Chiral Rabi model with a Kerr term: bounds on ⟨a†a⟩

A doublet (σz = ±1, σ₊ = σ₋† = |↑⟩⟨↓|) couples to untruncated oscillators a and b. In units of a's quantum,
H = a†a + b†b + 0.25σz + 0.02a†²a² + (aσ₊ + a†σ₋) + (b†σ₊ + bσ₋).
Enclose ⟨a†a⟩ in the lowest of the states that H connects to |1,0,↑⟩ (one quantum in a, none in b).

Bounds are rounded outwards (lower ones down, upper ones up), and pivots are rounded down. Widths come from the printed numbers.

bσ₋ annihilates |1,0,↑⟩, and a†σ₋ and b†σ₊ alternately generate |1,0,↑⟩, |2,0,↓⟩, |2,1,↑⟩, |3,1,↓⟩, |3,2,↑⟩, …. In this chain d(n) = ⟨n|H|n⟩ and β(n) = ⟨n−1|H|n⟩², counting sites from 0.
|j+1,j,↑⟩: d(2j) = (j+1) + j + 0.25 + 0.02j(j+1) = 0.02j² + 2.02j + 1.25, β(2j) = j.
|j+2,j,↓⟩: d(2j+1) = (j+2) + j − 0.25 + 0.02(j+2)(j+1) = 0.02j² + 2.06j + 1.79, β(2j+1) = j+2.
Thus d = 1.25, 1.79, 3.29, 3.87, 5.37, 5.99, 7.49, 8.15, … and β = 0, 2, 1, 3, 2, 4, 3, 5, ….

The lowest state is a trial state for H + εa†a, whose lowest level therefore obeys E(ε) ≤ E(0) + ε⟨a†a⟩. So E(0) is needed from above, and E(±ε) from below. The state ψ = (100, −95, 37, −18, 5, −2) has Σψ² = 20747 and Σdψ² = 12500 + 16154.75 + 4504.01 + 1253.88 + 134.25 + 23.96 = 34570.85, and the links subtract 2(9500√2 + 3515√1 + 666√3 + 90√2 + 10√4) ≥ 36501.7, so ⟨H⟩ ≤ (34570.85 − 36501.7)/20747 ≤ −0.093. Its own value of a†a, (10000 + 18050 + 2738 + 972 + 75 + 16)/20747 ≈ 1.54, is no bound.

For ε = 0.05, d(2j) = 0.02j² + 2.07j + 1.3 and d(2j+1) = 0.02j² + 2.11j + 1.89. For any weight q > 0, a link can lower the energy by at most qψ(n)² + (β/q)ψ(n−1)², by a completed square. So H ≥ diag R, with R(n) = d(n) − q(n) − β(n+1)/q(n+1) and q(0) = 0. The weights q(2j) = 2j and q(2j+1) = j+2 give
R(2j) = 0.02j² + 2.07j + 1.3 − 2j − 1 = 0.02j² + 0.07j + 0.3,
R(2j+1) = 0.02j² + 2.11j + 1.89 − (j+2) − 0.5 = 0.02j² + 1.11j − 0.61.
Beyond site 5, R(n) ≥ R(6) = 0.69 ≥ x = −0.0168, so there the pivots of H − x, eliminated inwards by p(n) = d(n) − x − β(n+1)/p(n+1), are at least q(n). From q(6) = 6, rounding down:
p(5): 6.2068 − 3/6 → 5.7068
p(4): 5.5368 − 4/5.7068 → 4.8358
p(3): 4.0368 − 2/4.8358 → 3.6232
p(2): 3.4068 − 3/3.6232 → 2.5788
p(1): 1.9068 − 1/2.5788 → 1.519
p(0): 1.3168 − 2/1.519 → 0.0001
All are positive, so E(0.05) ≥ −0.0168.

For ε = −0.05, d(2j) = 0.02j² + 1.97j + 1.2 and d(2j+1) = 0.02j² + 2.01j + 1.69. The same q gives R(2j) = 0.02j² − 0.03j + 0.2 and R(2j+1) = 0.02j² + 1.01j − 0.81. Beyond site 5, R(n) ≥ R(6) = 0.29 ≥ x = −0.1706, and from q(6) = 6:
p(5): 5.9606 − 3/6 → 5.4606
p(4): 5.3906 − 4/5.4606 → 4.658
p(3): 3.8906 − 2/4.658 → 3.4612
p(2): 3.3606 − 3/3.4612 → 2.4938
p(1): 1.8606 − 1/2.4938 → 1.4596
p(0): 1.3706 − 2/1.4596 → 0.0003
So E(−0.05) ≥ −0.1706.

Hence ⟨a†a⟩ ≥ (−0.0168 + 0.093)/0.05 = 1.524 and ⟨a†a⟩ ≤ (−0.093 + 0.1706)/0.05 = 1.552. With more digits in the energies, and ⟨a†a⟩ ≈ 1.54 as the scale:
last site kept | ε | lower | upper | width/⟨a†a⟩
2 | ±0.1 | 0.95 | 2.09 | 0.74
2 | ±0.01 | −4.1 | 7.1 | 7.3
2 | ±0.001 | −54 | 57 | 72
5 | ±0.1 | 1.522 | 1.552 | 0.019
5 | ±0.01 | 1.527 | 1.547 | 0.013
5 | ±0.001 | 1.45 | 1.63 | 0.12
10 | ±0.1 | 1.523 | 1.551 | 0.018
10 | ±0.01 | 1.5356 | 1.5384 | 0.0018
10 | ±0.001 | 1.53684 | 1.53712 | 1.8e-4

The curvature −E″(0) ≈ 0.27 adds about 0.27|ε| to the width at small ε, while errors in the energies are divided by |ε|. From the row with last site 10 and ε = ±0.001, 1.53684 ≤ ⟨a†a⟩ ≤ 1.53712.